An electron in a layer with image forces and an electric field: Temple and Lehmann bounds

In effective atomic units, H = −½ d²/dz² − 0.25/z + 0.1z acts in the 1D continuum region 0 < z < 6, with ψ = 0 on both walls. The 1/z term is the attraction to an image charge. The electric force is 0.1, towards the left wall. Enclose E, the lowest level.

Bounds, including intermediate ones, are rounded outwards (lower ones down, upper ones up). Gaps and percentages come from the printed numbers.

If E < ρ ≤ E₂, the second level, then (H − E)(H − ρ) ≥ 0. That gives Temple's E ≥ ⟨H⟩ − variance/(ρ − ⟨H⟩) whenever ⟨H⟩ < ρ. The term 0.1z is at least 0. Removing the wall at z = 6 lowers every level, to the Coulomb level n = 2, so E₂ ≥ −0.25²/(2·2²) ≥ −0.007813. A share 0.24 of the kinetic energy holds −0.25/z above its level n = 1, −0.03125/0.24. The other 0.76 sees the empty cavity, whose second level exceeds 0.5483, so E₂ ≥ 0.76·0.5483 − 0.03125/0.24 ≥ 0.2864. The tangent 0.25/z ≤ (3/32)/z² + 1/6 turns the empty cavity's Bessel order 1/2 into 1/4. That function's second positive zero exceeds 5.906, so E₂ ≥ 5.906²/72 − 1/6 ≥ 0.3177. For a higher floor, a polynomial with one node whose local energy Hψ/ψ is proved to exceed 0.726 shows that E₂ does too. Rounding down, take ρ = 0.72.

Put z = 6x and write ψ = f(x). On 0 < x < 1,
  Hf = [−5x f″ − (15 − 216x²)f]/(360x).
The measure is dx, and f needs f(0) = 0 and f(1) = 0. The first three basis functions are
  f₁ = x − x²,  Hf₁ = −1/72 + (1/24)x + (3/5)x² − (3/5)x³
  f₂ = x² − x³,  Hf₂ = −1/36 + (1/24)x + (1/24)x² + (3/5)x³ − (3/5)x⁴
  f₃ = x³ − x⁴,  Hf₃ = −(1/12)x + (1/8)x² + (1/24)x³ + (3/5)x⁴ − (3/5)x⁵
i, j | ⟨fᵢ, fⱼ⟩ | ⟨fᵢ, Hfⱼ⟩ | ⟨Hfᵢ, Hfⱼ⟩
1, 1 | 1/30 | 241/21600 | 21467/4536000
1, 2 | 1/60 | 251/37800 | 13033/3628800
2, 2 | 1/105 | 143/30240 | 1969/604800
1, 3 | 1/105 | 43/10080 | 271/100800
2, 3 | 1/168 | 17/5040 | 16433/6048000
3, 3 | 1/252 | 263/100800 | 21173/8316000

Alone, f₁ has ⟨H⟩ = 241/720 ≈ 0.3347 and variance 0.02994. Subtracting 0.02994/0.3853 ≈ 0.0777 gives E ≥ 0.2570.
The 2×2 secular equation 100800ε² − 108080ε + 22021 = 0 has roots 0.27353 and 0.79870 (rounded up), so E ≤ 0.27353. Lehmann's vector, which maximizes the Temple bound, is near
  f = 2f₁ − f₂ = 2x − 3x² + x³,
  Hf = (1/24)x + (139/120)x² − (9/5)x³ + (3/5)x⁴,
with ⟨H⟩ = 383/1280 ≈ 0.29922 and variance 0.01310. Subtracting 0.01310/0.4208 ≈ 0.03113 gives E ≥ 0.2680.
The 3×3 secular equation 1728000ε³ − 4495200ε² + 3121920ε − 549019 = 0 has roots 0.26981, 0.73980 and 1.5918 (rounded up), so E ≤ 0.26981. Lehmann's vector is near
  f = 12f₁ − 8f₂ + f₃ = 12x − 20x² + 9x³ − x⁴,
  Hf = 1/18 + (1/12)x + (839/120)x² − (287/24)x³ + (27/5)x⁴ − (3/5)x⁵,
with ⟨H⟩ = 207269/709680 ≈ 0.29206 and variance 0.01009. Subtracting 0.01009/0.4279 ≈ 0.02358 gives E ≥ 0.2684.

More polynomials close the gap, which is given relative to Δ = E₂ − E ≈ 0.458:
functions | Ritz upper | Temple with Ritz's vector | Lehmann lower | gap/Δ | seconds
1 | 0.335 | 0.257 | 0.257 | 0.17 | 0.002
2 | 0.2736 | 0.2539 | 0.2685 | 0.011 | 0.003
3 | 0.2699 | 0.2601 | 0.2685 | 0.0031 | 0.005
4 | 0.26929 | 0.26565 | 0.26882 | 0.0010 | 0.005
6 | 0.2690869 | 0.2690763 | 0.2690827 | 9.2e-6 | 0.006
8 | 0.269086668 | 0.269086566 | 0.269086630 | 8.3e-8 | 0.01

The lower bound that each floor gives, with three functions:
floor | ρ | Lehmann
free atom | −0.007813 | no bound
shared kinetic energy | 0.2864 | 0.06043
inverse-square tangent | 0.3177 | 0.20167
local energy | 0.726 | 0.26885
At ρ = 0.72, raising the lower bound from 0.2685 to 0.269086630 closes 42% of the 3-function gap.

The lowest level of H + gz is concave in g, with slope ⟨z⟩. Local-energy bounds put it above 0.2712571 at g = 0.001, above 0.2669119 at g = −0.001 and below 0.2690867 at g = 0. The two chords give 2.1704 ≤ ⟨z⟩ ≤ 2.1748.